Heisenberg triangular-lattice fragment of six spins with a staggered mode

With Pauli matrices X, Y, Z, and no cut-off on the quanta, whose energy is the unit,
H = h + a†a + gV(a + a†), g = 0.3,
h = X₁X₂ + Y₁Y₂ + Z₁Z₂ + X₂X₃ + Y₂Y₃ + Z₂Z₃ + X₂X₅ + Y₂Y₅ + Z₂Z₅ + X₂X₆ + Y₂Y₆ + Z₂Z₆ + X₃X₄ + Y₃Y₄ + Z₃Z₄ + X₃X₅ + Y₃Y₅ + Z₃Z₅ + X₃X₆ + Y₃Y₆ + Z₃Z₆ + X₄X₅ + Y₄Y₅ + Z₄Z₅,
V = Z₁ − Z₂ + Z₃ − Z₄ + Z₅ + Z₆.
Enclose the lowest energy E.

Bounds are rounded outwards (lower ones down, upper ones up). Gaps come from the printed numbers.

h has the lowest level −9.557. With |A|² = A†A, dropping |a + gV|² leaves h − 0.09V² ≥ −10.526, where
V² = 6 − 2(Z₁Z₂ − Z₁Z₃ + Z₁Z₄ − Z₁Z₅ − Z₁Z₆ + Z₂Z₃ − Z₂Z₄ + Z₂Z₅ + Z₂Z₆ + Z₃Z₄ − Z₃Z₅ − Z₃Z₆ + Z₄Z₅ + Z₄Z₆ − Z₅Z₆).
The bound ignores the commutators
C = [h, V] = 4i(X₁Y₂ − Y₁X₂ − X₂Y₃ + Y₂X₃ − X₂Y₅ + Y₂X₅ − X₂Y₆ + Y₂X₆ + X₃Y₄ − Y₃X₄ − X₄Y₅ + Y₄X₅),
D = [V, C] = −16(X₁X₂ + Y₁Y₂ + X₂X₃ + Y₂Y₃ + X₂X₅ + Y₂Y₅ + X₂X₆ + Y₂Y₆ + X₃X₄ + Y₃Y₄ + X₄X₅ + Y₄Y₅),
C†C = 192 − 32(Z₁Z₂ − X₁X₃ − Y₁Y₃ − X₁X₅ − Y₁Y₅ − X₁X₆ − Y₁Y₆ + Z₂Z₃ + Z₂Z₅ + Z₂Z₆ + Z₃Z₄ − X₃X₆ − Y₃Y₆ + Z₄Z₅ − X₅X₆ − Y₅Y₆) + 64(X₂X₄ + Y₂Y₄ + X₃X₅ + Y₃Y₅) + 32(X₁Y₂X₃Y₄ − X₁Y₂Y₃X₄ − Y₁X₂X₃Y₄ + Y₁X₂Y₃X₄ − X₁Y₂X₄Y₅ + X₁Y₂Y₄X₅ + Y₁X₂X₄Y₅ − Y₁X₂Y₄X₅ − X₂X₃Y₄Y₅ − X₂Y₃Y₄X₅ − Y₂X₃X₄Y₅ − Y₂Y₃X₄X₅ − X₂X₃Y₄Y₆ + X₂Y₃X₄Y₆ + Y₂X₃Y₄X₆ − Y₂Y₃X₄X₆ + X₂X₄Y₅Y₆ − X₂Y₄X₅Y₆ − Y₂X₄Y₅X₆ + Y₂Y₄X₅X₆) + 64(X₂Y₃X₄Y₅ + Y₂X₃Y₄X₅).

Eigenstates have ⟨[H, Va]⟩ = ⟨(C − V)a − gV²⟩ = 0. Adding cg times this and its adjoint turns the square into |a + g(1 − c)V − gcC|², and leaves h − g²[(1 + c²)V² − c(1 − c)D + c²C†C]. Its lowest level, a lower bound on E for any c, is at least −10.293 at c = 0.05, −10.174 at 0.1, −10.170 at 0.15, −10.492 at 0.2 and −11.292 at 0.25 (near the best of eleven values tried, 30 ms in all). For c = 0.15 the operator is
h − 0.092025V² + 0.011475D − 0.002025C†C.

The adiabatic bound works with the coordinate q = (a + a†)/2 instead. The zero-point energy of an oscillator of frequency κ gives a†a ≥ (1 − κ²)q² − (1 − κ)/2, and what is left can be minimized at each q. The lowest level of h + 0.6qV is concave in q, so it lies above its chords, and its slope is at most 3.6 in size. At q = 0, ±0.4, …, ±2.4 it is at least −9.557, −9.827, −10.4, −11.107, −12.25, −13.455, −14.704. With κ = 0.2 the worst piece is −7.678 − 2.8575q + 0.96q² − 0.4, at q ≈ 1.488, so E ≥ −10.205. A finer and wider grid gives −10.198 at κ = 0.2, and a coherent state at q = 0.8 gives E ≤ −9.759.

Ritz gives −9.822 with 1 quantum, −9.904 with 2, −9.9446 with 4 and −9.9475411 with 8. From below, E ≥ x if every 64×64 pivot Fₙ = h + n − x − (n + 1)g²VFₙ₊₁⁻¹V is positive, where a completed square shows Fₙ ≥ n/2 for large n. With that and Ritz at 25 quanta, E is in [−9.9475433, −9.9475432] (0.1 s). Relative to the shift from h's level (≈ 0.391) the gaps are 148% (square), 57% (commutator) and 64% (adiabatic).

uncertified means | h | V² | D | C†C
lowest level at c = 0 | −9.51 | 11.33 | 64.75 | 168.11
at c = 0.15 | −9.45 | 11.68 | 61.02 | 172.25
Ritz state, with ⟨a†a⟩ ≈ 0.38 | −9.25 | 11.47 | 59.41 | 190.23

As g varies, with the lower bounds on the left:
g | square | commutator (c) | adiabatic (κ) | E | coherent state
0.075 | −9.615 | −9.590 (0.15) | −9.589 (0.94) | [−9.576, −9.575] | −9.556
0.15 | −9.790 | −9.693 (0.15) | −9.688 (0.75) | [−9.634, −9.633] | −9.556
0.225 | −10.089 | −9.877 (0.15) | −9.870 (0.5) | [−9.746, −9.745] | −9.561
0.3 | −10.526 | −10.170 (0.15) | −10.198 (0.2) | [−9.948, −9.947] | −9.759
0.45 | −13.326 | −12.956 (0.05) | −13.351 (0.05) | [−12.884, −12.883] | −12.859
0.6 | −18.378 | −18.076 (0.03) | −18.508 (0) | [−18.020, −18.019] | −18.007